Two unequal rooms joined by two doors

The hard box 0 < x < 16, 0 < y < 9 has a thin hard wall at x = 9, open for 0 < y < 1 and 2 < y < 9. Bound the lowest levels of the continuum −∇².

Bounds, including those on the lowest level's shift, are rounded outwards (lower ones down, upper ones up). Gaps, percentages and the shift come from the printed numbers.

Without the wall, the first levels are 337π²/20736 = 0.1604 and 145π²/5184 = 0.2761. With the doors shut, the first is 2π²/81 = 0.243694. At energy E, the mode sin qy with q = mπ/9 has κ = √(q² − E), and with unit value at the wall and zero at both ends, its slope drops there by D = κ(coth 9κ + coth 7κ).

Weinstein's method lowers the levels by relaxing ψ = 0 on the wall to the single condition ∫gψ dy = 0. Take g = 1 on (1, 1.25), 1 on (1.25, 1.75) and 4 on (1.75, 2), so that G = ∫g sin qy dy = [cos(q) + 3 cos(7q/4) − 4 cos(2q)]/q. At E = 0.177:

m | κ | D | G | G²/D ≤
1 | 0.23485i | −0.1589 | 0.9539 | −5.726
2 | 0.5571 | 1.115 | 1.572 | 2.217
3 | 0.9590 | 1.918 | 1.646 | 1.413
4 | 1.3314 | 2.663 | 1.170 | 0.515
5 | 1.694 | 3.388 | 0.342 | 0.035
6 | 2.0517 | 4.103 | −0.524 | 0.067
7 | 2.407 | 4.814 | −1.117 | 0.260
8 | 2.7607 | 5.521 | −1.247 | 0.282
9 | 3.1133 | 6.227 | −0.916 | 0.135
10 | 3.465 | 6.930 | −0.301 | 0.014

The later terms add at most 0.543, for a total of at most −0.245. A negative total means that the constraint removes the one level below E, so λ₁ ≥ 0.177. From above, let ψ solve −∇²ψ = Eψ in each room. Across the doors it is piecewise linear, with 0 at the ends and 0 at 0.5, 1 at 2.5 and 2 at 5.5. Its transform is F = [−2 sin(2q) + 5/3 sin(5q/2) + 19/21 sin(11q/2)]/q². At E = 0.182:

m | κ | D | F | F²D ≤
1 | 0.24526i | −0.2174 | 6.905 | −10.36
2 | 0.5526 | 1.106 | −1.867 | 3.86
3 | 0.9564 | 1.913 | −1.232 | 2.91
4 | 1.3295 | 2.659 | −0.186 | 0.10
5 | 1.6924 | 3.385 | −0.341 | 0.40
6 | 2.0505 | 4.101 | −0.113 | 0.06
7 | 2.406 | 4.812 | 0.398 | 0.77
8 | 2.7597 | 5.519 | 0.342 | 0.65
9 | 3.1125 | 6.225 | 0.077 | 0.04
10 | 3.4645 | 6.929 | 0.008 | 0.01

The later terms add at most 1.27, for a total of at most −0.29. This has the sign of ∫|∇ψ|² − Eψ², so λ₁ ≤ 0.182. With several functions of each kind the sums become matrices, whose negative eigenvalues count the levels. The first row below starts afresh, with a constant g on each piece of wall and a single hat function in each door, and later rows subdivide these, most finely near the wall's tips.

functions g, ψ | λ₁ | λ₂ | λ₃ | λ₄ | λ₁'s gap/shift | time
1, 2 | 0.176 to 0.190 | 0.2785 to 0.2812 | 0.4750 to 0.4807 | 0.571 to 0.610 | 21% | 0.2 s
4, 5 | 0.1776 to 0.1810 | 0.2788 to 0.2796 | 0.4755 to 0.4790 | 0.574 to 0.594 | 5.2% | 0.2 s
8, 12 | 0.17804 to 0.17859 | 0.2788 to 0.2791 | 0.4757 to 0.4762 | 0.5751 to 0.5774 | 0.84% | 0.2 s
18, 27 | 0.178161 to 0.178220 | 0.2789 to 0.2790 | 0.4757 to 0.4758 | 0.5753 to 0.5757 | 0.090% | 0.4 s

The shift of λ₁ from the shut room is 0.06547 to 0.06554, and the table divides by the first. That is 79% of what removing the wall would give, with 89% of it open.